Moment hierarchy for the spin-1/2 XYZ model on the stacked deltoidal trihexagonal lattice, J = (1, 1, 1, 1, 1), η = 0.5, Δ = −0.3

Spins 1/2 with Pauli matrices X, Y, Z sit on the infinite stacked deltoidal trihexagonal lattice (identical layers directly above each other). Its 3D cell has six sites (A, B1 to B3, C1, C2), and B1(−1,1,0) is B1 shifted by (−1,1,0) cells. Each cell's 18 bonds form five symmetry classes:
class 1, J₁ = 1: A–B1, A–B1(−1,1,0), A–B2, A–B2(−1,0,0), A–B3, A–B3(0,1,0) (in a layer, making sheets)
class 2, J₂ = 1: B1–C1, B1–C2, B2–C1(0,1,0), B2–C2, B3–C1, B3–C2(−1,0,0) (in a layer, making sheets)
class 3, J₃ = 1: B1–B1(0,0,1), B2–B2(0,0,1), B3–B3(0,0,1) (between layers, making chains)
class 4, J₄ = 1: A–A(0,0,1) (between layers, making chains)
class 5, J₅ = 1: C1–C1(0,0,1), C2–C2(0,0,1) (between layers, making chains)
H = Σ J (XᵢXⱼ + η YᵢYⱼ + Δ ZᵢZⱼ) counts each bond once, with η = 0.5 and Δ = −0.3. Bound the ground-state energy per site, e.

Bounds and proved ranges are rounded outwards (lower ends down, upper ends up), and a tiny safety margin can shift even round values. Gaps and percentages come from the printed numbers.

Let x₁, x₂, x₃, x₄, x₅ be the means of ⟨XX⟩ over each class, y₁, y₂, y₃, y₄, y₅ those of ⟨YY⟩ over each class and z₁, z₂, z₃, z₄, z₅ those of ⟨ZZ⟩ over each class. Then e = x₁ + x₂ + 0.5 x₃ + (1/6)x₄ + (1/3)x₅ + 0.5 y₁ + 0.5 y₂ + 0.25 y₃ + (1/12)y₄ + (1/6)y₅ − 0.3 z₁ − 0.3 z₂ − 0.15 z₃ − 0.05 z₄ − 0.1 z₅. One bond splits into blocks with ZZ = −1 and 1, with levels −1.2, 1.8, −0.8, 0.2. Term by term, e ≥ −3 × 1.2 = −3.6000.

Any state bounds e from above. These repeat a unit along the given cell vectors, perhaps with commuting or disjoint gates on top, so that interval arithmetic can evaluate them on the infinite lattice.
optimized unit | repeated by | e ≤
twelve unentangled spins | (1,0,0) (0,1,0) (0,0,2) | −3 + 10⁻⁶
twelve spins with 36 commuting gates exp(−iθSᶻSᶻ), one a bond, in local axes | (1,0,0) (0,1,0) (0,0,2) | −3.0059
one 12-site cluster | (1,0,0) (0,1,0) (0,0,2) | −3.0034
one 12-site cluster joined by three 4-site gates | (1,0,0) (0,1,0) (0,0,2) | −3.0055

The matrix ⟨P†Q⟩ over any list of operators is positive semidefinite in every state. A ground state averaged over symmetries keeps its energy, so entries can be equated under translations and 24 point operations, and many vanish or coincide by spin symmetries and time reversal. Optimizing over the remaining entries, or moments, is a semidefinite program, whose dual certificate is verified in interval arithmetic. Lists are centred on A, B1 and C1, with 1 included, and reach is the sum of an operator's sites' distances from the centre, in bonds. For example, with A, B1, A(0,0,1), B2 as sites 0 to 3, the matrix's real part includes
P \ Q | X₀ | X₁ | X₂ | iZ₀Y₂ | iZ₀Y₃
X₀ | 1 | x₁ | x₄ | y₄ | y₁
X₁ | x₁ | 1 | ⟨X₁X₂⟩ | 0 | 0
X₂ | x₄ | ⟨X₁X₂⟩ | 1 | −z₄ | 0
iZ₀Y₂ | y₄ | 0 | −z₄ | 1 | ⟨Y₂Y₃⟩
iZ₀Y₃ | y₁ | 0 | 0 | ⟨Y₂Y₃⟩ | 1

rung | operators added (how many at each centre) | moments | e ≥ | relative gap to −3.0059 | seconds
1 | X, Y, Z to reach 1 (27+21+18); H's own bond strings to reach 1 (24+18+15) | 48 | −3.0159 | 0.33% | <0.1
2 | X, Y, Z to reach 2 (105+81+60); H's own bond strings to reach 3 (156+114+84) | 1155 | −3.0159 | 0.33% | 2
3 | other Pauli strings on bonds to reach 1 (48+36+30) | 1155 | −3.0087 | 0.093% | 2
4 | X, Y, Z to reach 4 (639+495+342); other Pauli strings on bonds to reach 3 (312+228+168) | 3237 | −3.0071 | 0.040% | 28

Starting from rung 3's −3.0087, each group of operators is either dropped or extended by one shell, and the extensions' gains were used to choose rung 4:
operators | e ≥ if dropped | next reach (how many) | moments | e ≥ if extended
X, Y, Z | −3.0159 | 3 (291+219+156) | 1440 | −3.0075
H's own bond strings | −3.0087 | not run | – | –
other Pauli strings on bonds | −3.0159 | 3 (312+228+168) | 2445 | −3.0075

Rung 4 raises the −3.6000 found by hand to −3.0071, with a separate certificate that isn't printed. So −3.0071 ≤ e ≤ −3.0059. Minimizing and maximizing a mean under rung 3 and e ≤ −3.0059 bounds it too.
symmetry-averaged mean | rung 4, uncertified | best trial state | proved range
x₁ | −0.997 | −0.998 | ≤ −0.988
x₂ | −0.997 | −0.998 | ≤ −0.988
x₃ | −0.997 | −0.998 | not run
x₄ | −0.997 | −0.998 | not run
x₅ | −0.997 | −0.998 | not run
y₁ | −0.020 | −0.017 | not run
y₂ | −0.027 | −0.022 | not run
y₃ | −0.024 | −0.020 | not run
y₄ | −0.018 | −0.014 | not run
y₅ | −0.030 | −0.025 | not run
z₁ | −0.019 | −0.017 | not run
z₂ | −0.026 | −0.022 | not run
z₃ | −0.023 | −0.020 | not run
z₄ | −0.017 | −0.014 | not run
z₅ | −0.029 | −0.025 | −0.077 to 0.016
XX on A–C1 (2 steps) | 0.997 | not run | ≥ 0.984
XX on A–B1(0,0,1) (2 steps) | 0.997 | not run | ≥ 0.986
XX on A–C1(0,0,1) (3 steps) | −0.997 | not run | ≤ −0.983
XX on A–B1(0,0,2) (3 steps) | −0.997 | not run | not run
XX on A–C1(0,0,2) (4 steps) | 0.997 | not run | not run

At other values of Δ, rung 3 and a state with commuting gates, its repeating unit and angles chosen afresh for each row, give these bounds, beside some of the rung's uncertified means:
Δ | e ≥ | e ≤ | relative gap | z₁ | z₂ | z₃ | z₄ | z₅ | XX on A–C1
−0.9 | −3.0619 | −3.0237 | 1.3% | 0.13 | 0.16 | 0.15 | 0.13 | 0.17 | 0.92
−0.7 | −3.0116 | −3.0059 | 0.19% | 0.04 | 0.05 | 0.04 | 0.03 | 0.05 | 0.99
−0.5 | −3.0001 | −2.9999 | 0.0067% | 0.00 | 0.00 | 0.00 | 0.00 | 0.00 | 1.00
−0.1 | −3.0320 | −3.0237 | 0.27% | −0.04 | −0.05 | −0.05 | −0.04 | −0.06 | 0.98
0.1 | −3.0685 | −3.0530 | 0.51% | −0.06 | −0.08 | −0.07 | −0.05 | −0.08 | 0.97
0.5 | −3.1880 | −3.1446 | 1.4% | −0.12 | −0.15 | −0.14 | −0.10 | −0.16 | 0.91